The saturation field of a Heisenberg magnet on an infinite decorated chain of three sites per cell

Site i has spin sᵢ and spin vector Sᵢ (ħ = 1). H is the sum of h over all shifts of the site numbers by multiples of 3. When −BΣᵢ Sᵢᶻ is added, the fully polarized state is a ground state exactly when B ≥ B*. Enclose B* for
  (a) h = 3S₁·S₂ + S₁·S₅ + S₂·S₃ + 3S₂·S₄ + 2S₂·S₅ + 2S₂·S₆, with all spins 3/2
  (b) h = S₁·S₂ + S₁·S₅ + S₂·S₃ + S₂·S₄ + S₂·S₅ + S₂·S₆, with all spins 1/2
  (c) h = S₁·S₂ + S₁·S₅ + S₂·S₃ + S₂·S₄ + S₂·S₅ + S₂·S₆, with spin 2 on sites 1 and 2; 3/2 on site 3

Bounds are rounded outwards (lower ones down, upper ones up). Percentages come from the rounded numbers as printed.

(a) Put nᵢ = sᵢ − Sᵢᶻ ≥ 0 and let J be the couplings. Counted from the polarized state, the energy is Σ Jnᵢnⱼ + Σ (B − Σⱼ Jsⱼ)nᵢ plus the transverse exchange. With |A|² = A†A, that exchange is the cross part of W/2, where
  W = (1/4)|S₂⁺ + 4S₄⁺|² + (1/4)|S₂⁺ + 4S₆⁺|² + (1/2)|2S₁⁺ + S₂⁺ + S₅⁺|² + |S₂⁺ + 2S₄⁺ + S₅⁺|² + (1/2)|S₂⁺ + S₅⁺ + 2S₆⁺|² + translates.
The rest of W is Σ κᵢSᵢ⁻Sᵢ⁺, and Sᵢ⁻Sᵢ⁺ = nᵢ(2sᵢ + 1 − nᵢ) ≤ 2sᵢnᵢ. Both W and Σ Jnᵢnⱼ are nonnegative and can be dropped. So no number of flips lowers the energy once B ≥ Σⱼ Jsⱼ + κᵢsᵢ at every site:
site | Σⱼ Jsⱼ | κᵢ | field
1 | 21/2 | 4 + 2 + 4 = 10 | 51/2
2 | 21 | 1/4 + 1/4 + 1/2 + 1/2 + 1 + 1 + 1/2 + 1/2 = 9/2 | 111/4
3 | 9/2 | 4 + 2 = 6 | 27/2
So B* ≤ 111/4.

One magnon, made by Σ uᵢSᵢ⁻, lowers the energy if B < Σ Jsᵢsⱼ(uᵢ − uⱼ)²/Σ sᵢuᵢ². With u = (1, 8, 1), changing sign from cell to cell,
  B* ≥ [9·7² + (27/2)·9² + (9/2)·16²]/[3·1² + (3/2)·8²] = 597/22 ≥ 27.1363.

Hence 27.1363 ≤ B* ≤ 27.75, a gap of 2.3% of the lower bound.

(b) Now
  W = (1/4)|S₂⁺ + 4S₄⁺|² + (1/2)|2S₁⁺ + S₂⁺ + S₅⁺|² + (1/2)|S₂⁺ + S₅⁺ + 2S₆⁺|² + translates.
It is enough that B reach these fields:
site | Σⱼ Jsⱼ | κᵢ | field
1 | 3/2 | 4 + 2 = 6 | 9/2
2 | 7/2 | 1/4 + 1/2 + 1/2 + 1/2 + 1/2 = 9/4 | 37/8
3 | 1 | 2 | 2
So B* ≤ 37/8.

With u = (1, 5, 0), changing sign from cell to cell,
  B* ≥ [(1/4)·4² + (1/2)·6² + (1/2)·5² + (1/4)·10²]/[(1/2)·1² + (1/2)·5²] = 119/26 ≥ 4.5769.

Hence 4.5769 ≤ B* ≤ 4.625, a gap of 1.1% of the lower bound.

(c) Now
  W = (1/4)|S₂⁺ + 4S₄⁺|² + (1/4)|2S₁⁺ + S₂⁺ + S₅⁺|² + (1/12)|3S₁⁺ + 2S₂⁺ + 2S₅⁺|² + (1/4)|S₂⁺ + S₅⁺ + 2S₆⁺|² + (1/6)|S₂⁺ + S₅⁺ + 3S₆⁺|² + translates.
It is enough that B reach these fields:
site | Σⱼ Jsⱼ | κᵢ | field
1 | 6 | 4 + 1 + 3/4 = 23/4 | 35/2
2 | 13 | 1/4 + 1/4 + 1/4 + 1/3 + 1/3 + 1/4 + 1/4 + 1/6 + 1/6 = 9/4 | 35/2
3 | 4 | 1 + 3/2 = 5/2 | 31/4
So B* ≤ 35/2.

With u = (1, 5, 0), changing sign from cell to cell,
  B* ≥ [4·4² + 8·6² + 6·5² + 4·10²]/[2·1² + 2·5²] = 451/26 ≥ 17.3461.

Hence 17.3461 ≤ B* ≤ 17.5, a gap of 0.89% of the lower bound.